The scattering length of the tail 1/r⁶ + 1/r⁹ outside a hard core in the s wave, bounded by its Born series

In the continuum in three dimensions, H = −∇² + g v(r) (ħ = 1, mass ½), with v(r) = 1/r⁶ + 1/r⁹ outside a hard core at r = 1, where the wavefunction vanishes. At zero energy and ℓ = 0 the radial function R approaches 1 − a/r. How tightly do N Born terms confine a at g = 30 and g = −18, and what changes with ℓ = 1?

Bounds are rounded outwards (lower ones down, upper ones up), as is the limit on the eigenvalues x, but coefficients in formulas go to the nearest. Percentages, except shares of μ, come from the printed numbers.

Expand r R = Σ(−g)ⁿfₙ from the free solution f₀ = r − 1. Later orders are bounded and solve −fₙ₊₁″ = v fₙ with fₙ₊₁(1) = 0. Then a = 1 + m₀g − m₁g² + m₂g³ − …, with mₙ = fₙ₊₁(∞).

v f₀ = 1/r⁵ − 1/r⁶ + 1/r⁸ − 1/r⁹
f₁ = 11/280 − 1/(12r³) + 1/(20r⁴) − 1/(42r⁶) + 1/(56r⁷)
m₀ = 11/280 ≈ 0.03928571
v f₁ = 11/(280r⁶) − 37/(840r⁹) + 1/(20r¹⁰) − 3/(28r¹²) + 19/(280r¹³) − 1/(42r¹⁵) + 1/(56r¹⁶)
f₂ = 137873/100900800 − 11/(5600r⁴) + 37/(47040r⁷) − 1/(1440r⁸) + 3/(3080r¹⁰) − 19/(36960r¹¹) + 1/(7644r¹³) − 1/(11760r¹⁴)
m₁ = 137873/100900800 ≈ 0.001366421
m₂ ≈ 0.00005740056, m₃ ≈ 2.479853×10⁻⁶, m₄ ≈ 1.077268×10⁻⁷, m₅ ≈ 4.685242×10⁻⁹, m₆ ≈ 2.038230×10⁻¹⁰

These are moments of a positive measure μ on the eigenvalues x of the Birman–Schwinger kernel K = √v (−∇²)⁻¹ √v, and a − 1 = ∫ g dμ/(1 + gx). Here Tr K = 19/280 ≈ 0.067857 and Tr K² = 2237/1108800 ≈ 0.0020175, which exceeds each x², so 0 < x < 1/22. For g > −22, Jensen's inequality for dμ shows that 1 + (11g/280)/(1 + 0.0347816g) is below a for repulsion and above it for attraction. For x dμ it gives a ≤ 1 + 11g/280 − 0.00136642g²/(1 + 0.0420080g). For (1 − 22x)dμ, whose mean is (m₁ − 22m₂)/(m₀ − 22m₁) ≈ 0.0112320, it gives a ≥ 1 + 0.0122519g/(1 + 0.0112320g) + 0.0270338g/(1 + g/22). With m₀m₂ − m₁² ≈ 3.8792×10⁻⁷, m₀m₃ − m₁m₂ ≈ 1.8989×10⁻⁸ and m₁m₃ − m₂² ≈ 9.3700×10⁻¹¹, the two-point Gauss rule sharpens the first formula to 1 + (11g/280 + 0.000556718g²)/(1 + 0.0489526g + 0.000241547g²). Decimals are shown rounded, while these formulas, the Born sums and the bounds use unrounded ones. The tables use such rules for N moments, fixing nodes at the ends of the range as needed (Radau, Lobatto), and gaps are relative to a − 1 as found by direct integration.

At g = 30 the series diverges, its radius being below m₀/m₁ ≈ 28.75:
N | Born sum | lower | upper | gap
1 | 2.179 | 1.498 | 2.179 | 109%
2 | 0.9488 | 1.576 | 1.659 | 13%
3 | 2.499 | 1.6180 | 1.6345 | 2.6%
4 | 0.4899 | 1.62532 | 1.6288 | 0.56%
5 | 3.108 | 1.62562 | 1.625947 | 0.052%
6 | −0.3079 | 1.6259010 | 1.625926 | 0.0040%
Direct integration (uncertified) gives 1.6259028, so the upper bound has 83% of the slack at N = 4.

At g = −18 the sector has no bound state, since 18 < 22:
N | Born sum | lower | upper | gap
1 | 0.2929 | −2.89 | 0.30 | 119%
2 | −0.1499 | −2.15 | −0.89 | 47%
3 | −0.4846 | −1.96 | −1.52 | 16%
4 | −0.7449 | −1.85 | −1.672 | 6.6%
5 | −0.9485 | −1.717 | −1.68259 | 1.3%
6 | −1.108 | −1.6857 | −1.683186 | 0.094%
7 | −1.233 | −1.683281 | −1.68320382 | 0.0029%
Direct integration (uncertified) gives −1.68320436, so the four-term sum misses by 35% and the Gauss rule by 0.42%.

With ℓ = 1, R approaches r − a/r², r²R = Σ(−g)ⁿfₙ, f₀ = r³ − 1 and −fₙ₊₁″ + 2fₙ₊₁′/r = v fₙ with fₙ₊₁(1) = 0:
v f₀ = 1/r³ − 1/r⁹
f₁ = 33/140 − 1/(4r) + 1/(70r⁷)
m₀ = 33/140 ≈ 0.2357143
v f₁ = 33/(140r⁶) − 1/(4r⁷) + 33/(140r⁹) − 1/(4r¹⁰) + 1/(70r¹³) + 1/(70r¹⁶)
f₂ = 213/74800 − 33/(3920r⁴) + 1/(160r⁵) − 33/(9800r⁷) + 1/(352r⁸) − 1/(10780r¹¹) − 1/(16660r¹⁴)
m₁ = 213/74800 ≈ 0.002847594
v f₂ = 213/(74800r⁶) + 213/(74800r⁹) − 33/(3920r¹⁰) + 1/(160r¹¹) − 33/(2800r¹³) + 1/(110r¹⁴) − 33/(9800r¹⁶) + 237/(86240r¹⁷) − 1/(6545r²⁰) − 1/(16660r²³)
f₃ = 3887/52479000 − 213/(2094400r⁴) − 213/(5236000r⁷) + 3/(31360r⁸) − 1/(17280r⁹) + 3/(39200r¹¹) − 1/(19800r¹²) + 33/(2332400r¹⁴) − 79/(7761600r¹⁵) + 1/(2474010r¹⁸) + 1/(8396640r²¹)
m₂ = 3887/52479000 ≈ 0.00007406772
m₃ ≈ 2.092639×10⁻⁶
Now Tr K = 1/20 = 0.05 and Tr K² = 421/458150 ≈ 0.00091891, so 0 < x < 1/32. For g > −32, 1 + 0.161674g/(1 + 0.00330190g) + 0.0740404g/(1 + g/32) ≤ a ≤ 1 + 33g/140 − (213g²/74800)/(1 + 85514g/3287655). At g = 30 that is 6.559 ≤ a ≤ 6.632, around the integrated 6.5970, a gap of 1.3% instead of 2.6%. The Gauss rule 1 + (33g/140 + 0.00427045g²)/(1 + 0.0301978g + 0.0000505835g²) gives a ≥ 6.5931. Numerically, the largest x is 1/34.59 instead of 1/22.99, and its share of μ 36% instead of 77%.